A one-dimensional atom A₄B with contact forces

The real line holds four bosons A of mass 1 and charge −1 and a fixed centre B of charge 6. H = Σpᵢ²/2mᵢ + Σgᵢⱼδ(xᵢ − xⱼ) over ten pairs (ħ = 1), with the charges' products g(AA) = 1 and g(AB) = −6. Is A₄B stable, and where is the bottom E of its spectrum?

Decimal bounds, including those on the margin of stability, are rounded outwards (lower ones down, upper ones up). Percentages come from the printed bounds.

A pair of reduced mass μ has the cusp exp(−κ|x|), with κ = −μg: κ(AA) = −1 × 1/2 = −1/2 and κ(AB) = 6 × 1 = 6. So AB is bound at −½ × 6 × 6 = −18.

Share each particle's kinetic energy equally among its attractive pairs (one for A), which then have reduced masses μ(AB) = 1. Dropping the AA repulsion leaves E ≥ −Σμg²/2 = −72.

Barta: E is at least the least Hψ/ψ of any positive ψ. The product ψ of the ten cusps cancels every δ, and decays in each gap at the rate a = Σκ of the pairs spanning it. With vᵢ = −∂ᵢ ln ψ/mᵢ, the three orderings up to reflection have
ordering | a | v | Hψ/ψ = −Σ½mv² | probability
AAAAB | 9/2, 10, 33/2, 24 | −9/2, −11/2, −13/2, −15/2, 0 | −81/8 − 121/8 − 169/8 − 225/8 = −149/2 | 15/161
AAABA | 9/2, 10, 33/2, 9/2 | −9/2, −11/2, −13/2, 0, 9/2 | −81/8 − 121/8 − 169/8 − 81/8 = −113/2 | 80/161
AABAA | 9/2, 10, 10, 9/2 | −9/2, −11/2, 0, 11/2, 9/2 | −81/8 − 121/8 − 121/8 − 81/8 = −101/2 | 66/161
The least value, in AAAAB, proves E ≥ −149/2 = −74.5000. The probabilities go as 1/Πa, halved for AABAA with no separate mirror image, and averaging gives E ≤ −2563/46 ≤ −55.7173.

The v need not be a gradient. Squaring ∂ᵢ + mᵢvᵢ proves E ≥ −max Σ½mv² whenever the separation speeds of two neighbours, before and after their exchange, add up to at least −2g: −2 for AA and 12 for AB. The centre B keeps v = 0. The optimum rounds to this, with v reversed and negated in mirror images.
ordering | v | Σ½mv²
AAAAB | −3.68, −4.68, −5.68, −6.68, 0 | 56.1648
AAABA | −4.23, −5.23, −6.23, 0, 5.32 | 56.18055
AABAA | −4.77, −5.77, 0, 5.77, 4.77 | 56.0458
In AAABA, for instance, AA has 2 × (−1) = −2, AB has 6.23 + 5.77 = 12 with AABAA and BA has 5.32 + 6.68 = 12 with AAAAB. Hence E ≥ −56.18055.

For an upper bound, let the rate in a gap depend freely on the two groups that it separates: a = 4.7 for A–A₃B, 23.1 for B–A₄, 10.2 for A₂–A₂B and 16.4 for AB–A₃.
ordering | probability, rounded to sum to 1 | v | Σ½mv² | contacts Σga
AAAAB | 0.1013 | −4.7, −5.5, −6.2, −6.7, 0 | 67.84 | 4.7 + 10.2 + 16.4 − 138.6 = −107.3
AAABA | 0.4982 | −4.7, −5.5, −6.2, 0, 4.7 | 56.44 | 4.7 + 10.2 − 98.4 − 28.2 = −111.7
AABAA | 0.4005 | −4.7, −5.5, 0, 5.5, 4.7 | 52.34 | 4.7 − 61.2 − 61.2 + 4.7 = −113
The unrounded entries give E ≤ −55.8241, and sums of 3, 8 and 24 such functions, with identical particles told apart and then symmetrized, give −55.8919, −55.9241 and −55.9392 (7.0 s).

Against E ≤ −55.9392, relative gaps are 29% for shared kinetic energy, 33% for Barta and 0.34% for the unrounded v, whose bound is −56.1285 (6 ms). Dropping the AA repulsion lowers that to −72.000. Uncertified, the optimum's multipliers (and the trial state) give probability 0.500 (0.500) to AAABA, 0.372 (0.388) to AABAA and 0.128 (0.112) to AAAAB, while ⟨δ⟩ is 2.29 (2.36) for AA and 5.25 (5.25) for AB.

The same bound on the fragments gives thresholds of at least −45.8134 for A + A₃B, at least −33.1877 for A₂ + A₂B, −18 for AB + A₃ and 0 for B + A₄. So A₄B is stable, by at least 10.1258, or about 18% of |E|.